A moment hierarchy for spins 2 on a rhombicuboctahedron

All 24 sites have spin s = 2. H = Σ J Sᵢ·Sⱼ over 48 bonds:
J = 1 on the path 1–2–…–24, 1–3, 1–5, 1–17, 2–10, 2–16, 3–9, 4–6, 4–8, 5–23, 6–22, 7–12, 7–21, 8–12, 9–11, 10–15, 11–14, 13–20, 13–21, 14–19, 15–19, 16–18, 17–23, 18–24, 20–24, 22–24
It has 6.0×10¹⁶ states and 48 site symmetries. Enclose its ground-state energy E₀.

Bounds are rounded outwards (lower ones down, upper ones up). Gaps and percentages come from the printed bounds.

Luttinger–Tisza. The matrix J has det(x − J) = x⁴(x + 3)²(x + 1)⁶(x − 1)²(x − 3)³(x − 4)(x² + x − 4)³. Its lowest eigenvalue is −3 (2-fold), so J + μ ⪰ 0 for μ = 3. Then H + ½Σ μSᵢ² is a sum of squares, and E₀ ≥ −½Σ μ s(s+1) = −½(24×3×6) ≥ −216.00. With s² instead, unentangled states have ⟨H⟩ ≥ −144.00.

Or split H into solvable pieces and their symmetry images, and add up the minima. S(A) sums the spins on the sites A:
  S(1,23)·S(5,17) ≥ −4×(4 + 1) = −20 [6 images]
  0.5 S(1,2,3)² ≥ 0 [8 images]
Subtract the squares' s(s+1) terms, 12×6 = 72. So E₀ ≥ −6×20 − 72 = −192. Luttinger–Tisza's optimum would make S(1,23)·S(5,17) ≈ −24.0, below its minimum.

Matrix-product states of spin 0 keeping 10, 30, 100 and 300 multiplets (150 s) certify E₀ ≤ −145.16, −156.76, −160.86 and −162.26. From below, minimize ⟨H⟩ over moments that obey ⟨O†O⟩ ≥ 0 for O in a growing span of operators, and two commutator conditions that any ground state meets. Quadratics are Sᵢ·Sⱼ, Sᵢ×Sⱼ and the symmetric traceless tensors SᵢᵃSⱼᵇ (also with i = j). Gaps are relative to the best trial energy, −162.26:
  the identity and the 24 spins, which is Luttinger–Tisza with the best μ (11 moments, <0.1 s): E₀ ≥ −216.00, gap 33%
  + quadratics on the 48 bonds (138 moments, 0.2 s): E₀ ≥ −167.00, gap 2.9%
  + quadratics on 132 pairs within distance 2 (542 moments, 1 s): E₀ ≥ −166.49, gap 2.6%
  + quadratics on all 276 pairs (899 moments, 8 s): E₀ ≥ −165.83, gap 2.2%
  + ⟨[H, Sᵢ·Sⱼ×Sₖ]⟩ = 0 (899 moments, 7 s): no gain at this precision
  + ⟨[O†, [H, O]]⟩ ≥ 0 (899 moments, 20 s): E₀ ≥ −165.45, gap 2.0%
  + Sᵢ(Sⱼ·Sₖ) and Sᵢ·Sⱼ×Sₖ on connected sites (3723 moments, 78 s): E₀ ≥ −163.58, gap 0.81%
So −6.816 ≤ E₀/24 ≤ −6.760. Entanglement gains at least −144 + 162.26 = 18.26, and the enclosure's width, 1.32, is 7.2% of that.

The quadratics gain 50.17 in reaching −165.83. That bound falls to −170.21 (9% of the gain lost) without Sᵢ·Sⱼ, falls to −198.73 (66% of the gain lost) without Sᵢ×Sⱼ and barely changes without the tensors.

Uncertified mean ⟨Sᵢ·Sⱼ⟩ in the last relaxation (trial state in brackets), for 240 of the 276 pairs:
  distance 1: −2.25 (−2.25) on 24 pairs like 1–2, −4.56 (−4.51) on 24 pairs like 1–5
  distance 2: 1.96 (1.95) on 24 pairs like 1–4, 1.80 (1.81) on 48 pairs like 1–6, 3.84 (3.83) on 12 pairs like 1–23
  distance 3: −1.69 (−1.72) on 24 pairs like 1–7, −1.81 (−1.82) on 48 pairs like 1–8
  distance 4: 3.31 (3.37) on 24 pairs like 1–12
  distance 5: −3.32 (−3.39) on 12 pairs like 1–13
The pieces' gap of 18% arises as the trial state's unrounded correlations give S(1,23)·S(5,17) ≈ −18.1 against −20 and 0.5 S(1,2,3)² ≈ 2.3 against 0.

With ⟨H⟩ at most the trial energy, quadratics and commutators certify that in any ground state ⟨Sᵢ·Sⱼ⟩, averaged over the 24 pairs like 1–2, is in [−2.43, −2.07], out of [−6, 4]. Likewise S(S+1) ≤ 21.4, so the total spin is at most 4.